Temple's bound with a proved gap for an open chain of 13 sites in the Hubbard model

The 13 sites have one orbital each, and the 12 bonds are 1–2–…–13. The Hamiltonian is H = −t Σ hᵢⱼ + U Σ nᵢ↑nᵢ↓, where hᵢⱼ = Σσ (c†ᵢσ cⱼσ + h.c.) hops along a bond. Here t = 1 and U = 2, so energies are in units of t.

With five electrons and total spin 1/2, this finite lattice model has 13,013 multiplets, with energies E₀ ≤ E₁ ≤ …. We bound E₀ from both sides, using only products of the Hamiltonian with vectors.

Bounds are rounded outwards: lower ones (including Temple's ρ) down, and upper ones (the mean energies) up. Differences and percentages come from the printed numbers.

Temple's inequality says that a state with mean energy m and variance σ² gives E₀ ≥ m − σ²/(ρ − m), provided that m < ρ ≤ E₁. It follows from ⟨(H − E₀)(H − ρ)⟩ ≥ 0. A Ritz value for E₁ is an upper bound, so it can't serve as ρ. But the repulsion is positive, so no level Eⱼ falls as U grows, and at U = 0 all are known. The one-electron levels are ±1.94986, ±1.80194, ±1.56366, ±1.24698, ±0.86777, ±0.44504 and 0. Listing their occupations from the lowest up, the free doublets begin:

level | occupations | energy
E₀ | 221 | −9.06726
E₁ | 212 | −8.82898
E₂ | 2201 | −8.75058
E₃ | 122 | −8.68106
E₄–E₅ | 2111 | −8.51230
E₆ | 22001 | −8.37137
E₇–E₈ | 1211 | −8.36438
E₉ | 2021 | −8.27402
E₁₀ | 2102 | −8.19562

The free E₁ gives ρ = −8.829, but at U = 2 the best trial state has m = −8.387908, which is above it. So start from E₁₀ ≥ −8.196 and raise U in steps, with the start and the steps planned from the numerical low spectrum up to the final U. Eⱼ ≥ x means that at most j levels lie below x, so finding i of them in a window under x leaves at most j − i below the window, there and at all larger U. Residuals verify each value to 10⁻⁴ (0.3 s in all, without the planning).

U | known | eigenvalues found below that | conclusion
0.15 | E₁₀ ≥ −8.196 | −8.2014 | E₉ ≥ −8.202
0.3 | E₉ ≥ −8.202 | −8.2153, −8.2173, −8.2294 | E₆ ≥ −8.230
0.55 | E₆ ≥ −8.230 | −8.2464, −8.2543 | E₄ ≥ −8.255
1.1 | E₄ ≥ −8.255 | −8.2657, −8.2993 | E₂ ≥ −8.300
1.5 | E₂ ≥ −8.300 | −8.3052 | E₁ ≥ −8.306

So ρ = −8.306 is valid at U = 2, whereas such a chain from E₆ or E₉ is estimated to end near −8.47 or −8.38. The trial states are Lanczos vectors grown from the free ground doublet, which has Σ⟨nᵢ↑nᵢ↓⟩ = 2×0.0030 + 2×0.0286 + 2×0.0588 + 2×0.0558 + 2×0.0428 + 2×0.0407 + 0.0408 = 0.5002, and so m ≈ −9.06726 + 2×0.5002. The tridiagonal matrix begins with −8.07, −2.22, −2.31, 2.19, −1.50 on its diagonal and 1.21, 2.39, 4.34, 3.79 beside it. Lehmann's bound is Temple's for the vector of the same Krylov space that makes it highest. Widths are shares of the 0.321 that m gains in all.

Lanczos steps | m ≥ E₀ | σ² | ρ − m | Temple | width | Lehmann | width
0 | −8.067 | 1.46 | −0.239 | no bound | – | no bound | –
1 | −8.306 | 0.217 | 0.000 | no bound | – | no bound | –
2 | −8.3487 | 0.151 | 0.0427 | −11.9 | 1106% | −10.70 | 732%
3 | −8.3703 | 0.0442 | 0.0643 | −9.06 | 215% | −8.85 | 149%
4 | −8.3794 | 0.0257 | 0.0734 | −8.73 | 109% | −8.58 | 62%
6 | −8.3857 | 0.00613 | 0.0797 | −8.463 | 24% | −8.424 | 12%
8 | −8.3872 | 0.00173 | 0.0812 | −8.409 | 6.8% | −8.3971 | 3.1%
10 | −8.38774 | 0.000547 | 0.08174 | −8.3945 | 2.1% | −8.3907 | 0.92%
12 | −8.38787 | 0.000129 | 0.08187 | −8.3895 | 0.51% | −8.38864 | 0.24%
15 | −8.387908 | 0.000016 | 0.081908 | −8.38811 | 0.063% | −8.388006 | 0.031%

Taking E₀ ≈ −8.387908, after six steps the upper bound is off by 0.0022 and Temple's by 0.075. The inequality allows the admixed states to sit at ρ, 0.0819 above E₀, while their typical excitation energy σ²/(m − E₀) is 0.00613/0.0022 ≈ 2.8. The numerical E₁ ≈ −8.199 in place of ρ would narrow Temple's last bracket by a factor of 2.31. Temple's last bound is −8.38811, and Lehmann's best gives −8.388006 ≤ E₀ ≤ −8.387908. This doublet is nondegenerate, with the next at least 0.081908 higher.